Which solvable potential comes closest to a sum of inverse powers?

In the continuum in three dimensions, H = −∇² + V(r) (ħ = 1, mass ½), with V(r) = −4/r + 0.5/r^(3/2). With n radial nodes, bound the levels (n = 0, ℓ = 0), (n = 0, ℓ = 1), (n = 0, ℓ = 2) and (n = 1, ℓ = 1) by pointwise comparison with solvable potentials. Errors, in brackets, are relative to the binding energy.

Bounds are rounded outwards (lower ones down, upper ones up). Errors and the gap come from the printed numbers.

Let U be V plus the centrifugal term. If U − W ≥ c everywhere, min–max puts each level above c plus W's level, and U − W ≤ c puts it below. Each c is proved in interval arithmetic, for rounded parameters. Only some of the forms tried are listed. On each side the last is the best, leaving aside any that barely improves on a simpler one. Errors are measured from the middle of the node count's interval.

For n = 0, ℓ = 0, U = −4/r + 0.5/r^(3/2), and a validated node count gives −2.6145 < E < −2.6144.
- The Coulomb form, W = s(s − 1)/r² − b/r, has the level −b²/(2n + 2s)². With s = 1 and b = 3.07: W = −3.07/r and U − W ≥ −0.477, tightest at r ≈ 0.65. Adding −(3.07/2)² ≈ −2.356 gives E ≥ −2.84 (8.6%).
- From below, the search found no gain from moving s away from 1 in the Coulomb form.
- Kratzer, with s = 1.14 and b = 3.61: W = 0.1596/r² − 3.61/r and U − W ≤ 0.004, tightest at r ≈ 0.40 and ∞. Adding −(3.61/2.28)² ≈ −2.507 gives E ≤ −2.50 (4.4%).
- The trigonometric Rosen–Morse form, W = s(s − 1)α²/sin²(αr) − bα cot(αr), has the level −b²/(2n + 2s)² + α²(n + s)² inside a wall at π/α. With α = 0.33, s = 1.09 and b = 3.29: W = 0.01068309/sin²(0.33r) − 1.0857 cot(0.33r) and U − W ≤ −0.4276, tightest at r ≈ 1.3. Adding 0.3597² − (3.29/2.18)² ≈ −2.1482 gives E ≤ −2.575 (1.5%).
The gap is 10%. This is how far the two best curves lie from U:
r | 0.2 | 0.46 | 0.91 | 1.6 | 2.5
probability inside r | 2% | 15% | 50% | 86% | 98%
Coulomb, below | 1.417 | 0.058 | 0.031 | 0.143 | 0.231
trigonometric Rosen–Morse, above | 0.012 | 0.035 | 0.008 | 0.006 | 0.063

For n = 0, ℓ = 1, U = −4/r + 0.5/r^(3/2) + 2/r², and a validated node count gives −0.82455 < E < −0.82454.
- Coulomb, with s = 2 and b = 3.5: W = 2/r² − 3.5/r and U − W ≥ −0.0741, tightest at r ≈ 2.3. Adding −(3.5/4)² ≈ −0.7656 gives E ≥ −0.840 (1.9%).
- Kratzer, with s = 2.11 and b = 3.82: W = 2.3421/r² − 3.82/r and U − W ≤ 0.00147, tightest at r ≈ 1.8. Adding −(3.82/4.22)² ≈ −0.81941 gives E ≤ −0.8179 (0.81%).
- Trigonometric Rosen–Morse, with α = 0.062, s = 2.07 and b = 3.66: W = 0.0085140756/sin²(0.062r) − 0.22692 cot(0.062r) and U − W ≤ −0.05761, tightest at r ≈ 3.8. Adding 0.12834² − (3.66/4.14)² ≈ −0.765087 gives E ≤ −0.8226 (0.24%).

For n = 0, ℓ = 2, U = −4/r + 0.5/r^(3/2) + 6/r², and a validated node count gives −0.392303 < E < −0.392302.
- Coulomb, with s = 3 and b = 3.66: W = 6/r² − 3.66/r and U − W ≥ −0.0233, tightest at r ≈ 4.9. Adding −(3.66/6)² ≈ −0.37210 gives E ≥ −0.3954 (0.79%).
- Kratzer, with s = 3.1 and b = 3.88: W = 6.51/r² − 3.88/r and U − W ≤ 0.00063, tightest at r ≈ 4.0. Adding −(3.88/6.2)² ≈ −0.39163 gives E ≤ −0.3910 (0.33%).
- Trigonometric Rosen–Morse, with α = 0.018, s = 3.07 and b = 3.8: W = 0.0020589876/sin²(0.018r) − 0.0684 cot(0.018r) and U − W ≤ −0.011793, tightest at r ≈ 3.0. Adding 0.05526² − (3.8/6.14)² ≈ −0.379974 gives E ≤ −0.39176 (0.14%).

For n = 1, ℓ = 1, U = −4/r + 0.5/r^(3/2) + 2/r², and a validated node count gives −0.38335 < E < −0.38334.
- Coulomb, with s = 2 and b = 3.66: W = 2/r² − 3.66/r and U − W ≥ −0.0233, tightest at r ≈ 4.9. Adding −(3.66/6)² ≈ −0.3721 gives E ≥ −0.396 (3.3%).
- Kratzer, with s = 2.14 and b = 3.86: W = 2.4396/r² − 3.86/r and U − W ≤ 0.00072, tightest at r ≈ 3.0 and ∞. Adding −(3.86/6.28)² ≈ −0.37779 gives E ≤ −0.3770 (1.7%).
- Trigonometric Rosen–Morse, with α = 0.031, s = 2.09 and b = 3.74: W = 0.0021892541/sin²(0.031r) − 0.11594 cot(0.031r) and U − W ≤ −0.02495, tightest at r ≈ 6.6. Adding 0.09579² − (3.74/6.18)² ≈ −0.35706 gives E ≤ −0.3820 (0.35%).

By these comparisons, the step from (n = 0, ℓ = 2) up to (n = 1, ℓ = 1) is between −0.005 and 0.014, which leaves their order open.